Cutting a C₂₀H₁₂ hydrocarbon with two pentagons and three hexagons into fragments: lower bounds in the Hubbard model

The molecule is C₂₀H₁₂, with the SMILES C1=C2C=CC3=C4C=CC=CC4=CC3=C2C2=CC=CC=C12. Its 20 carbons, numbered in that order, have one π orbital each, and the 24 bonds are 1–2–…–20, 1–20, 2–14, 5–13, 6–11 and 15–20. The Hamiltonian is H = −t Σ hᵢⱼ + U Σ nᵢ↑nᵢ↓, where hᵢⱼ = Σσ (c†ᵢσ cⱼσ + h.c.) hops along a bond. Here t = 1 and U = 12, so energies are in units of t.

We bound E₀, the lowest energy of this finite lattice model with 20 π electrons, using interacting pieces of at most six atoms.

Bounds are rounded outwards (lower ones down, upper ones up). Gaps and percentages come from the printed numbers.

From above, the best determinant found, which breaks spin symmetry with |n↑ − n↓| up to 0.97, gives −3.643 and a matrix-product state of bond dimension 300 gives E₀ ≤ −4.996, with a hopping energy of −9.77. For a lower bound, put xᵢ = nᵢ − 1 and qᵢ = xᵢ²/2. Since Σxᵢ = 0, the on-site terms equal 12Σqᵢ, and any multiple μΣxᵢ can be subtracted. If H is cut into pieces, E₀ is at least the sum of their lowest eigenvalues, each taken over all electron numbers N and spins S (Anderson's bound).

Start with the bonds. Each term is shared equally among those of the 24 pieces that contain it. Here μ = 0. Like pieces share a row.

piece | how many | N, S | energy ≥
−h₁₂ + 6q₁ + 4q₂ | 10 | 2, 0 | −0.7016
−h₂,₁₄ + 4(q₂ + q₁₄) | 7 | 2, 0 | −0.8285
−h₃₄ + 6(q₃ + q₄) | 7 | 2, 0 | −0.6056

So E₀ ≥ −10×0.7016 − 7×0.8285 − 7×0.6056 = −17.0547. The pieces' ground states disagree: ⟨q₂⟩ is 0.055 in {1, 2} but 0.073 in {2, 14} (the trial state has 0.023). Moving a little of a term to the piece where it contributes the higher energy raises the sum.

The next table tunes the shares, then adds a free-electron piece that spans the whole graph (its minimum is −Σ|one-electron levels|), and then lets overlapping pieces trade terms Sᵢ·Sⱼ, xᵢxⱼ and longer hops that cancel in the sum. Each entry has its own tuned μ.

pieces | how many | atoms in each | equal | tuned | free piece | trades | gap/hopping energy | seconds
bonds | 24 | 2 | −17.06 | −16.84 | −16.41 | −16.41 | 117% | 3.8
stars (an atom and its neighbours) | 20 | 3–4 | −9.05 | −6.53 | −6.53 | −6.47 | 15% | 16
connected triples | 36 | 3 | −10.19 | −8.06 | −8.06 | −8.03 | 31% | 24
pentagons and hexagons | 5 | 5–6 | −7.28 | −7.16 | −7.16 | −7.14 | 22% | 11
connected sets of four | 63 | 4 | −9.71 | −6.28 | −6.28 | −5.94 | 9.7% | 430
bonds with all their neighbours | 24 | 4–6 | −8.42 | −5.89 | −5.89 | −5.54 | 5.6% | 180

For the bonds with all their neighbours, the three steps remove 74%, 0% and 10% of the equal shares' gap. The stars end above the pentagons and hexagons, although the latter have up to six atoms.

Here is a whole certificate on the pentagons and hexagons, with the shares from the column “tuned” rounded. Here μ = 0. A piece's slack is its mean in the trial state less its bound.

piece | copies | N, S | energy ≥ | slack
−(h₁₂ + h₁,₂₀ + h₁₄,₁₅) − 0.5h₂,₁₄ − 0.6h₁₅,₂₀ + 12q₁ + 5.3q₂ + 6.2q₁₄ + 9.1q₁₅ + 5.5q₂₀ | 1 | 5, 1/2 | −1.256 | 0.548
−(h₂₃ + h₃₄ + h₄₅ + h₁₃,₁₄) − 0.5(h₂,₁₄ + h₅,₁₃) + 6.7q₂ + 12(q₃ + q₄) + 4q₅ + 9.2q₁₃ + 5.8q₁₄ | 1 | 6, 0 | −1.589 | 0.487
−(h₅₆ + h₁₁,₁₂ + h₁₂,₁₃) − 0.5h₅,₁₃ − 0.6h₆,₁₁ + 8q₅ + 8.3q₆ + 5.5q₁₁ + 12q₁₂ + 2.8q₁₃ | 1 | 5, 1/2 | −1.292 | 0.564
−(h₆₇ + h₇₈ + h₈₉ + h₉,₁₀ + h₁₀,₁₁) − 0.4h₆,₁₁ + 3.7q₆ + 12(q₇ + q₈ + q₉ + q₁₀) + 6.5q₁₁ | 1 | 6, 0 | −1.497 | 0.270
−(h₁₅,₁₆ + h₁₆,₁₇ + h₁₇,₁₈ + h₁₈,₁₉ + h₁₉,₂₀) − 0.4h₁₅,₂₀ + 2.9q₁₅ + 12(q₁₆ + q₁₇ + q₁₈ + q₁₉) + 6.5q₂₀ | 1 | 6, 0 | −1.523 | 0.290

So E₀ ≥ −1.256 − 1.589 − 1.292 − 1.497 − 1.523 = −7.157. The slacks add up to 2.159, which is this certificate's gap up to rounding, and 26% of that lies in the piece on {5, 6, 11, 12, 13}. The best entry in the table of all the cuts gives −5.54 ≤ E₀ ≤ −4.996.